4-state Potts model on the triangular bilayer, with J₁, J₁′, J₂, J₃ and J₄

The infinite triangular bilayer consists of the integer points (x, y, z) with z = 0 or 1, with metric R² = x² + xy + y² + z². Each site has one of 4 colours s, and H = Σ J δ(sᵢ, sⱼ), counting each pair once, with couplings labelled by symmetry class.

class | R² | example | pairs per site
1 | 1 | (0,0,0) to (1,0,0), Δz = 0 | 3
1′ | 1 | (0,0,0) to (0,0,1), Δz = ±1 | 1/2
2 | 2 | (0,0,0) to (1,0,1) | 3
3 | 3 | (0,0,0) to (1,1,0) | 3
4 | 4 | (0,0,0) to (2,0,0), Δz = 0 | 3

Bound the ground-state energy per site, E₀, for (J₁, J₁′, J₂, J₃, J₄) = (5, −3, 1, 3, 4), (8, 5, 1, 2, 8), (8, 7, 2, 4, 3) and (4, 2, −1, 2, 2).

With spatial averages P = ⟨δ(sᵢ, sⱼ)⟩, the energy per site is E = 3J₁P₁ + (1/2)J₁′P₁′ + 3J₂P₂ + 3J₃P₃ + 3J₄P₄. An inequality that holds in every state of a small cluster can be averaged over all the cluster's symmetry images. That makes it a linear constraint on these moments in any configuration, periodic or not. Below, a, b, c, … are the values on a cluster's sites, in order, and brackets give the classes of their pairs. Each step adds a constraint that the last optimum violates, and minimizes E again. The steps were picked from a wider search, with the final certificate known.

For (5, −3, 1, 3, 4), E = 15P₁ − (3/2)P₁′ + 3P₂ + 9P₃ + 12P₄. Term by term, E ≥ −3/2 at the moments (P₁, P₁′, P₂, P₃, P₄) = (0, 1, 0, 0, 0).
On the 5-site cluster a (0,0,0), b (1,0,0), c (2,0,0), d (0,1,0), e (0,2,0) [ab, ad, bc, bd, de in class 1; be, cd in 3; ac, ae, ce in 4], unit weights give ⟨Σ N²⟩ = 5 + 10P₁ + 4P₃ + 6P₄ ≥ 4+1+1+1, or L₁ = −1 + 5P₁ + 2P₃ + 3P₄ ≥ 0. Here N is the total weight of the sites of one colour, and 4 integers with a given sum have the least Σ N² when as equal as possible. It was −1 at the last optimum; now linear programming gives E ≥ 3/2 at (1/5, 1, 0, 0, 0).
On the 4-site cluster a (−1,0,0), b (0,0,0), c (1,0,0), d (0,0,1) [ab, bc in 1; bd in 1′; ad, cd in 2; ac in 4], weights 1, −1, 1, 1 give ⟨Σ N²⟩ = 4 − 4P₁ − 2P₁′ + 4P₂ + 2P₄ ≥ 1+1, or L₂ = 1 − 2P₁ − P₁′ + 2P₂ + P₄ ≥ 0. It was −2/5; now E ≥ 45/22 at (1/11, 1, 0, 0, 2/11).
On a (1,−1,0), b (0,0,0), c (2,0,0), d (0,1,0), e (1,1,0) [ab, bd, ce, de in 1; ac, ad, be, cd in 3; ae, bc in 4], unit weights give ⟨Σ N²⟩ = 5 + 8P₁ + 8P₃ + 4P₄ ≥ 4+1+1+1, or L₃ = −1 + 4P₁ + 4P₃ + 2P₄ ≥ 0. It was −3/11; now E ≥ 9/4 at (1/14, 1, 0, 3/28, 1/7).
On a (0,0,0), b (1,0,0), c (2,0,0), d (0,1,0), e (1,1,0), f (0,2,0) [ab, ad, bc, bd, be, ce, de, df, ef in 1; ae, bf, cd in 3; ac, af, cf in 4], unit weights give ⟨Σ N²⟩ = 6 + 18P₁ + 6P₃ + 6P₄ ≥ 4+4+1+1, or L₄ = −2 + 9P₁ + 3P₃ + 3P₄ ≥ 0. It was −17/28; now E ≥ 21/8 at (5/24, 1, 5/24, 1/24, 0).
On the regular hexagon a (1,0,0), b (2,0,0), c (0,1,0), d (2,1,0), e (0,2,0), f (1,2,0) [ab, ac, bd, ce, df, ef in 1; ad, ae, bc, bf, cf, de in 3; af, be, cd in 4], unit weights give ⟨Σ N²⟩ = 6 + 12P₁ + 12P₃ + 6P₄ ≥ 4+4+1+1, or L₅ = −2 + 6P₁ + 6P₃ + 3P₄ ≥ 0. It was −1/2; now E ≥ 3 at (1/6, 1, 1/6, 1/6, 0).
The certificate is E − 3 = (3/2)L₂ + (3/2)L₄ + (3/4)L₅ + (15/4)P₄, in which no term is negative. From above, a search of periodic cells suggests colour 1 where 2x − y ≡ 0, 3 mod 8; colour 2 for 1, 4; colour 3 for 2, 5; otherwise colour 4 (16-site cell). Per cell 8 of 48, 8 of 8, 8 of 48, 8 of 48 and 0 of 48 pairs are alike, which matches the optimum, so E₀ = 3.
Relative to the ordering energy (a uniformly random configuration’s energy minus this one’s), 75/8 − 3 = 51/8, the gap went 71%, 24%, 15%, 12%, 5.9%, 0, and dropping one constraint reopens it to 7.8% (L₂), 7.8% (L₄) or 5.9% (L₅). For general couplings the multipliers are 3J₂/2 on L₂, (J₁ + J₂ − J₃)/2 on L₄, (3J₃ − J₁ − J₂)/4 on L₅, (−J₁′ − 3J₂)/2 on (1 − P₁′) and (12J₄ − 3J₁ − 9J₂ − 3J₃)/4 on P₄. Varying J₄ alone, the proof holds for J₄ ≥ 11/4.

For (8, 5, 1, 2, 8), E = 24P₁ + (5/2)P₁′ + 3P₂ + 6P₃ + 24P₄. With L₁ to L₅, E ≥ 4 at (0, 0, 0, 2/3, 0).
On a (0,0,0), b (1,0,0), c (0,1,0), d (0,0,1), e (1,0,1) [ab, ac, bc, de in 1; ad, be in 1′; ae, bd, cd, ce in 2], unit weights give ⟨Σ N²⟩ = 5 + 8P₁ + 4P₁′ + 8P₂ ≥ 4+1+1+1, or L₆ = −1 + 4P₁ + 2P₁′ + 4P₂ ≥ 0. It was −1; now E ≥ 19/4 at (0, 0, 1/4, 2/3, 0).
On a (0,0,0), b (1,0,0), c (0,1,0), d (0,0,1), e (1,0,1), f (0,1,1) [ab, ac, bc, de, df, ef in 1; ad, be, cf in 1′; ae, af, bd, bf, cd, ce in 2], unit weights give ⟨Σ N²⟩ = 6 + 12P₁ + 6P₁′ + 12P₂ ≥ 4+4+1+1, or L₇ = −2 + 6P₁ + 3P₁′ + 6P₂ ≥ 0. It was −1/2; now E ≥ 5 at (0, 0, 1/3, 2/3, 0).
The certificate is E − 5 = 2L₄ + (1/2)L₇ + 3P₁ + P₁′ + 18P₄. Take colour 1 at (0,0,0), (0,3,0), (1,0,1), (0,4,1); colour 2 at (2,0,0), (0,1,0), (0,0,1), (0,3,1); colour 3 at (3,0,0), (0,2,0), (2,0,1), (0,1,1); otherwise colour 4, with periods (1,1,0), (4,−4,0) (16-site cell). Per cell 0 of 48, 0 of 8, 16 of 48, 32 of 48 and 0 of 48 pairs are alike, which matches the optimum, so E₀ = 5.
Relative to the ordering energy, 119/8 − 5 = 79/8, the gap went 10%, 2.5%, 0, and dropping one constraint reopens it to 10% (L₄) or 2.5% (L₇). The simpler choice of colour 1 where x − y + z ≡ 0 mod 6; colour 2 for 3; colour 3 for 1, 4; otherwise colour 4 (12-site cell) has moments (0, 0, 4/9, 7/9, 0), so the certificate's nonzero terms are L₄ = 1/3 and L₇ = 2/3, and it lies 2·(1/3) + (1/2)·(2/3) = 1 above the lower bound.

For (8, 7, 2, 4, 3), E = 24P₁ + (7/2)P₁′ + 6P₂ + 12P₃ + 9P₄. With L₁ to L₇, E ≥ 7 at (1/6, 0, 1/6, 1/6, 0).
The certificate is E − 7 = L₄ + (3/2)L₅ + L₇ + (1/2)P₁′ + (3/2)P₄. Take colour 1 where 2x − y + 4z ≡ 0, 1 mod 8; colour 2 for 6, 7; colour 3 for 3, 4; otherwise colour 4 (16-site cell). Per cell 8 of 48, 0 of 8, 8 of 48, 8 of 48 and 0 of 48 pairs are alike, which matches the optimum, so E₀ = 7.
Relative to the ordering energy, 109/8 − 7 = 53/8, dropping one constraint reopens the gap to 7.5% (L₄), 11% (L₅) or 7.5% (L₇). As P₂ = 1/6 − (1/6)L₄ + (1/12)L₅ + (1/6)L₇ − (1/2)P₁′ + (1/4)P₄, any configuration within ε of E₀ has 1/6 − ε ≤ P₂ ≤ 1/6 + (1/6)ε.

For (4, 2, −1, 2, 2), E = 12P₁ + P₁′ − 3P₂ + 6P₃ + 6P₄. With L₁ to L₇, E ≥ 0 at (1/6, 0, 1, 1/6, 0).
On (0,0,0), (0,1,0), (1,0,1) [ab in 1; ac, bc in 2], weights 1, 1, −1 give ⟨Σ N²⟩ = 3 + 2P₁ − 4P₂ ≥ 1, or L₈ = 1 + P₁ − 2P₂ ≥ 0. It was −5/6; now E ≥ 5/4 at (1/6, 0, 7/12, 1/6, 0).
On the tetrahedron a (0,0,0), b (0,1,0), c (1,1,0), d (1,0,1) [ab, bc in 1; ad, bd, cd in 2; ac in 3], weights 1, 1, 1, −1 give ⟨Σ N²⟩ = 4 + 4P₁ − 6P₂ + 2P₃ ≥ 1+1, or L₉ = 1 + 2P₁ − 3P₂ + P₃ ≥ 0. It was −1/4; now E ≥ 3/2 at (1/6, 0, 1/2, 1/6, 0).
On a (0,−1,0), b (−1,0,0), c (1,0,0), d (0,1,0), e (0,0,1) [ab, cd in 1; ae, be, ce, de in 2; ac, bd in 3; ad, bc in 4], weights 1, 1, 1, 1, −1 give ⟨Σ N²⟩ = 5 + 4P₁ − 8P₂ + 4P₃ + 4P₄ ≥ 1+1+1, or L₁₀ = 1 + 2P₁ − 4P₂ + 2P₃ + 2P₄ ≥ 0. It was −1/3; now E ≥ 7/4 at (1/6, 0, 5/12, 1/6, 0).
On a (1,0,0), b (2,0,0), c (0,1,0), d (2,1,0), e (0,2,0), f (1,2,0), g (1,1,1) [ab, ac, bd, ce, df, ef in 1; ag, bg, cg, dg, eg, fg in 2; ad, ae, bc, bf, cf, de in 3; af, be, cd in 4], weights 1, 1, 1, 1, 1, 1, −1 give ⟨Σ N²⟩ = 7 + 12P₁ − 12P₂ + 12P₃ + 6P₄ ≥ 4+1+1+1, or L₁₁ = 2P₁ − 2P₂ + 2P₃ + P₄ ≥ 0. It was −1/6; now E ≥ 2 at (1/12, 0, 1/2, 5/12, 0).
The certificate is E − 2 = L₄ + (3/2)L₁₁ + P₁′ + (3/2)P₄. Take colour 1 at (0,0,0), (0,3,0), (1,0,1), (2,1,1); colour 2 at (1,0,0), (2,1,0), (0,0,1), (1,1,1); colour 3 at (2,0,0), (1,1,0), (0,1,1), (0,2,1); otherwise colour 4, with periods (3,−2,0), (1,2,0) (16-site cell). Per cell 8 of 48, 0 of 8, 16 of 48, 8 of 48 and 0 of 48 pairs are alike, and the moments are (1/6, 0, 1/3, 1/6, 0), so E₀ = 2.
Relative to the ordering energy, 11/2 − 2 = 7/2, the gap went 57%, 21%, 14%, 7.1%, 0, and dropping one constraint reopens it to 14% (L₄) or 7.1% (L₁₁). The simpler choice of colour 1 at (0,0,0), (0,2,1); colour 2 at (1,0,0), (0,0,1); colour 3 at (0,2,0), (0,1,1); otherwise colour 4, with periods (1,1,0), (2,−2,0) (8-site cell) has moments (0, 0, 1/3, 1/3, 1/3), so the certificate's nonzero terms are L₁₁ = 1/3 and P₄ = 1/3, and it lies (3/2)·(1/3) + (3/2)·(1/3) = 1 above the lower bound.

The searches whose results were kept took 0.04 s, with candidate clusters and inequalities already listed.